An electron and a repulsive charge in a disc with a magnetic field and a flux line: local-energy bounds

In effective atomic units, H = ½(−i∇ + A)² + 1/r acts in the 2D continuum region r < 3, with ψ = 0 at r = 3. The vector potential A_φ = 0.25r + (1/3)/r describes a uniform field B = 0.5 and a line of 1/3 flux quanta at the centre. States go as e^(imφ). The wave function is regular at r = 0. Bound E, the lowest level with m = 0, from both sides. Levels are counted within that sector.

Bounds, including intermediate ones, are rounded outwards (lower ones down, upper ones up). Gaps and shortfalls come from the printed numbers.

Here ½(m/r + A_φ)² = (1/18)/r² + 1/12 + 0.03125r², so the kinetic energy has angular momentum 1/3. Since 1/r + 1/12 + 0.03125r² ≥ 0.677, and the lowest level without it is at least 0.468, E ≥ 1.145.

Put r = 3x and write the radial function as r^(1/3) f(x). On 0 < x < 1,
  Hf = [−48x f″ − 80f′ + (288 + 72x + 243x³)f]/(864x).
The boundary condition is f(1) = 0. If f > 0 inside, E lies between the extremes of the local energy e = Hf/f (Barta). For e to stay finite, f needs f′(0) = (18/5)f(0) (the cusp) and f″(1) = −(5/3)f′(1).

For f = a₀ + a₁x + a₂x² + a₃x³ that means 18a₀ − 5a₁ = 0, a₀ + a₁ + a₂ + a₃ = 0 and 5a₁ + 16a₂ + 33a₃ = 0, so f = 85 + 306x − 669x² + 278x³ = (1 − x)(85 + 391x − 278x²). Then e = (88504 − 17304x + 213x² + 31671x³ − 22518x⁴)/(24480 + 112608x − 80064x²), which is least near x = 0.71 and greatest at x = 0, so 1.27 ≤ E ≤ 3.62.

Degree 5 allows:
  f = (1 − x)(5 + 23x + 20x² − 42x³ + 12x⁴) = 5 + 18x − 3x² − 62x³ + 54x⁴ − 12x⁵,
  f′ = 18 − 6x − 186x² + 216x³ − 60x⁴,
  f″ = −6 − 372x + 648x² − 240x³,
  864x·Hf = 6312x + 33168x² − 65241x³ + 31782x⁴ − 297x⁵ − 15930x⁶ + 13122x⁷ − 2916x⁸,
  e = (2104 + 13160x − 8587x² + 2007x³ + 1908x⁴ − 3402x⁵ + 972x⁶)/(1440 + 6624x + 5760x² − 12096x³ + 3456x⁴).
Expand both polynomials in x^j(1 − x)^(6 − j):
j | numerator | denominator | ratio
0 | 2104 | 1440 | 1.461
1 | 25784 | 15264 | 1.689
2 | 88773 | 60480 | 1.468
3 | 141339 | 105984 | 1.334
4 | 119567 | 89568 | 1.335
5 | 50511 | 35424 | 1.426
6 | 8162 | 5184 | 1.574
The denominators are positive, so f has no other zero and e is a weighted mean of the ratios. Rows 3 and 1, rounded outwards, prove 1.333 ≤ E ≤ 1.690. Subdivision sharpens that to 1.384 ≤ E ≤ 1.575, with e least near x = 0.59.

Degree 9 does better:
  f = (1 − x)(75 + 345x + 312x² − 297x³ − 405x⁴ + 5x⁵ + 503x⁶ − 312x⁷ + 56x⁸) = 75 + 270x − 33x² − 609x³ − 108x⁴ + 410x⁵ + 498x⁶ − 815x⁷ + 368x⁸ − 56x⁹,
  f′ = 270 − 66x − 1827x² − 432x³ + 2050x⁴ + 2988x⁵ − 5705x⁶ + 2944x⁷ − 504x⁸,
  f″ = −66 − 3654x − 1296x² + 8200x³ + 14940x⁴ − 34230x⁵ + 20608x⁶ − 4032x⁷,
  864x·Hf = 91608x + 331488x² − 62775x³ − 566942x⁴ − 853875x⁵ + 2124397x⁶ − 1449812x⁷ + 380790x⁸ + 131382x⁹ − 202077x¹⁰ + 89424x¹¹ − 13608x¹²,
  e = (91608 + 423096x + 360321x² − 206621x³ − 1060496x⁴ + 1063901x⁵ − 385911x⁶ − 5121x⁷ + 126261x⁸ − 75816x⁹ + 13608x¹⁰)/(64800 + 298080x + 269568x² − 256608x³ − 349920x⁴ + 4320x⁵ + 434592x⁶ − 269568x⁷ + 48384x⁸).
Expand both polynomials in x^j(1 − x)^(10 − j):
j | numerator | denominator | ratio
0 | 91608 | 64800 | 1.41370
1 | 1339176 | 946080 | 1.41550
2 | 8290545 | 5868288 | 1.41277
3 | 28900363 | 20406816 | 1.41621
4 | 62359889 | 44048448 | 1.41571
5 | 86935172 | 61499520 | 1.41359
6 | 79564665 | 56261952 | 1.41418
7 | 47359590 | 33442848 | 1.41614
8 | 17630765 | 12447648 | 1.41639
9 | 3734393 | 2639520 | 1.41480
10 | 344830 | 243648 | 1.41528
Rows 2 and 8, rounded outwards, prove 1.41277 ≤ E ≤ 1.41640. Subdivision sharpens that to 1.41370 ≤ E ≤ 1.41555, with e least at x = 0.

The next level in the sector is Δ ≈ 1.83 higher. Polynomials fitted to flatten e about a numerical solution's energy, checked exactly, give:
degree | lower | upper | gap/Δ | seconds
5 | 1.31 | 1.54 | 0.13 | 0.007
7 | 1.4108 | 1.4197 | 0.0049 | 0.02
9 | 1.41493 | 1.41518 | 1.4e-4 | 0.01
11 | 1.4150536 | 1.4150586 | 2.7e-6 | 0.02
14 | 1.415056079 | 1.415056097 | 9.8e-9 | 0.03

At E ≈ 1.4151 the eigenfunction's series begins 1 + 3.6x − 0.445x² − 8.09x³ − 1.76x⁴ + 7.11x⁵, and f/75 begins 1 + 3.6x − 0.44x² − 8.12x³ − 1.44x⁴ + 5.47x⁵. The printed f of degree 9 has ⟨r⟩ ≈ 1.640, against 1.640 for the eigenfunction (both uncertified). Its bounds are 0.0010 Δ apart, while its mean energy is only 1.7e-8 Δ above E (from unrounded values). The comparison bound falls short of the best upper bound by 0.15 Δ (potential's minimum).

The sector's lowest level of H + gr² is concave in g, with slope ⟨r²⟩. Local-energy bounds put it above 1.44445 at g = 0.01, above 1.38536 at g = −0.01 and below 1.41506 at g = 0. The two chords give 2.939 ≤ ⟨r²⟩ ≤ 2.970.